The low levels of Be₂H₄¹¹⁺ as a piece of the body-centred cubic lattice

Nuclei 1–6, of charges 1, 1, 4, 4, 1, 1, are fixed at (0,1,0), (1,0,1), (1,2,1), (2,1,0), (2,1,2) and (3,2,1), in units of 1.2/√3. An electron in ℝ³, at distances r₁, …, r₆ from them, has H = −½Δ − 1/r₁ − 1/r₂ − 4/r₃ − 4/r₄ − 1/r₅ − 1/r₆ in atomic units. Which levels lie below −7.605, and in what order?

Bounds are rounded outwards (lower ones down, upper ones up). Gaps come from the printed bounds.

The point group C₂ makes the sites within {1,6}, {2,5} and {3,4} equivalent. Its 2 symmetry sectors are named here by a function that belongs to each, about the centroid, (s) being the invariant one. The second level of (s) is called 2(s). One s orbital on each of the 6 sites spans 3×(s) and 3×(x), and the 18 p orbitals span 9×(s) and 9×(x).

The table gives the distances Rᵢⱼ and, from their unrounded values, the potential of the other charges Zⱼ and ⟨H⟩ (rounded up) in each nucleus's own 1s orbital.
site | to 1 | to 2 | to 3 | to 4 | to 5 | to 6 | Σ Zⱼ/Rᵢⱼ | 1s energy
1 | 0 | 1.2 | 1.2 | 1.39 | 1.96 | 2.30 | 8.00 | −7.19
2 | 1.2 | 0 | 1.39 | 1.2 | 1.2 | 1.96 | 8.40 | −7.43
3 | 1.2 | 1.39 | 0 | 1.2 | 1.2 | 1.39 | 6.44 | −14.4

By Birman–Schwinger, the levels below −(3.9)²/2 are as many as the eigenvalues above 3.9 of Σ ZᵢPᵢₙ/n, where Zᵢ is site i's charge and Pᵢₙ projects on its shell n of Sturmians (hydrogen orbitals with exponent 3.9) in the inner product of −½Δ + 7.605. Past shell N, replacing 1/n by 0 can only lower that count, and by 1/(N+1) only raise it. The larger count is finite once 12/(N+1) < 3.9, from N = 3 on. Interval arithmetic gives these numbers of levels in each sector, and of states in all:
N | (s) | (x) | states | time
2 | ≥1 | ≥1 | ≥2 | 20 ms
3 | 1–5 | 1–4 | 2–9 | 30 ms
4 | 2–3 | 2 | 4–5 | 40 ms
6 | 2–3 | 2 | 4–5 | 0.1 s
8 | 3 | 2 | 5 | 0.8 s
So exactly 5 states, not counting spin, lie below −7.605.

Moving the exponent from 3.9 until a count changes encloses each level E.
level | N=4 (0.3 s) | N=6 (0.5 s) | N=9 (4.1 s) | functions | last gap/(−E)
1(s) | [−16.5, −13.2] | [−15.5, −14.3] | [−15.15, −14.78] | 855 | 3%
2(s) | [−9.74, −8.05] | [−9.19, −8.80] | [−9.05, −8.92] | 855 | 1%
3(s) | [−8.60, −6.08] | [−8.23, −7.54] | [−8.07, −7.86] | 855 | 3%
1(x) | [−16.0, −11.1] | [−14.7, −13.1] | [−14.22, −13.69] | 855 | 4%
2(x) | [−9.01, −7.98] | [−8.893, −8.802] | [−8.876, −8.857] | 855 | 0.2%
Of 6 pairs of levels in different sectors, these columns order 3, 4 and 6. N = 9 proves 1(s) < 1(x) < 2(s) < 2(x) < 3(s).

The first excitation, to 1(x), costs between 0.560 and 1.46.

With all lengths times 2, N = 9 gives 1(s) in [−12.0, −10.3], 1(x) in [−12.0, −10.3], 2(s) in [−6.37, −6.08], 2(x) in [−5.583, −5.517] and 3(s) in [−5.515, −5.437]. These enclosures don't show that any pair changes order.